An electron in a hard sphere with an axial octupole

In atomic units and without spin, H = ½p² + 4(2z³ − 3x²z − 3y²z) in the continuum ball r < 1, with ψ = 0 at its wall. Enclose E, the lowest level with L_z = 2. Levels are counted within that sector.

Bounds are rounded outwards (lower ones and floors down, upper ones up). Gaps come from the printed numbers.

Split off U = 4(2z³ − 3x²z − 3y²z), which is at least −8 in the ball. The rest separates, and local energies bound its first levels:
level | orbital | at least | with U = −8
1 | 3d | 16.60 | 8.60
2 | 4f | 24.41 | 16.41
3 | 5g | 33.47 | 25.47

Try f = r²(1 − r)Y(2, 2), where Y(ℓ, m) are normalized spherical harmonics with Condon–Shortley signs.
  (2z³ − 3x²z − 3y²z)Y(2, 2) = r³[−(4√7/21)Y(3, 2) + (10√77/231)Y(5, 2)], and ⟨r³⟩ = 21/55.
With ⟨½p²⟩ = 18, E ≤ 18, and the variance is 130.8. Temple's bound E ≥ ⟨H⟩ − variance/(ρ − ⟨H⟩) needs a floor ρ under level 2 but above ⟨H⟩, and 16.41 is too low.

To raise it, replace U by sU − 8(1 − s), so that every level rises with s. A floor ρ for one level then stays valid at larger s. There, each negative root of (H − ρ)v = μ(H − ρ)²v in a basis gives a floor ρ + 1/μ for one of the levels below (Lehmann). With 105 polynomials, and each s chosen beforehand from their Ritz values:
s | floor used | new floors, from level 1 | seconds, given the matrices
1 | 25.47 for level 3 | 16.54, 24.43 | 0.004
With ρ = 24.43 as the floor for level 2, the single function f gives E ≥ 18.000 − 130.8/6.43 ≥ −3. Two orthogonal functions, each normalized, do better:
function | row of H | row of H² | coefficient
r²(1 − r)Y(2, 2) | 18.0000, 6.5137 | 454.776, 803.448 | 30
r²(1 − r)(r − 7/10)Y(2, 2) | 6.5137, 48.1905 | 803.448, 3987.732 | −7
That mixture has ⟨H⟩ ≈ 15825.5805/949 ≈ 16.6761, ⟨H²⟩ ≈ 267249.108/949 ≈ 281.611 and variance 3.52, so 16.22 ≤ E ≤ 16.68.

Lehmann's lower bound is Temple's for the best mixture. Here it and Ritz's upper bound use polynomials in r, x, y and z that vanish at the wall, and Δ ≈ 7.90 is the distance to level 2.
degree | functions | Lehmann from 24.43 | Ritz | gap/Δ | seconds, given the matrices
3 | 1 | −3 | 19 | 2.8 | 0.002
4 | 3 | 16.26 | 16.61 | 0.044 | 0.002
5 | 6 | 16.39 | 16.56 | 0.022 | 0.003
6 | 10 | 16.519 | 16.543 | 0.0030 | 0.003
7 | 15 | 16.53920 | 16.54020 | 1.3e-4 | 0.003
9 | 28 | 16.540103 | 16.540143 | 5.1e-6 | 0.003
11 | 45 | 16.540140153 | 16.540140247 | 1.2e-8 | 0.004
The first floor, 16.41, is below E itself.

The best function has ⟨2z³ − 3x²z − 3y²z⟩ ≈ −0.0341 (f has 0), and its largest weights are 0.9925 on Y(2, 2), 0.0071 on Y(3, 2), 3.8e-4 on Y(5, 2), 2.5e-6 on Y(6, 2) and 1.1e-6 on Y(4, 2) (uncertified).

Scaling the applied field:
factor | steps in s | level 2's floor before | after | lower | upper
0.1 | 1 | 23.61 | 24.41 | 16.6080 | 16.6081
0.3 | 1 | 22.01 | 24.41 | 16.6025 | 16.6026
0.7 | 1 | 18.81 | 24.42 | 16.5750 | 16.5751
1 | 1 | 16.41 | 24.43 | 16.5401 | 16.5402
1.3 | 2 | 14.01 | 24.45 | 16.4931 | 16.4932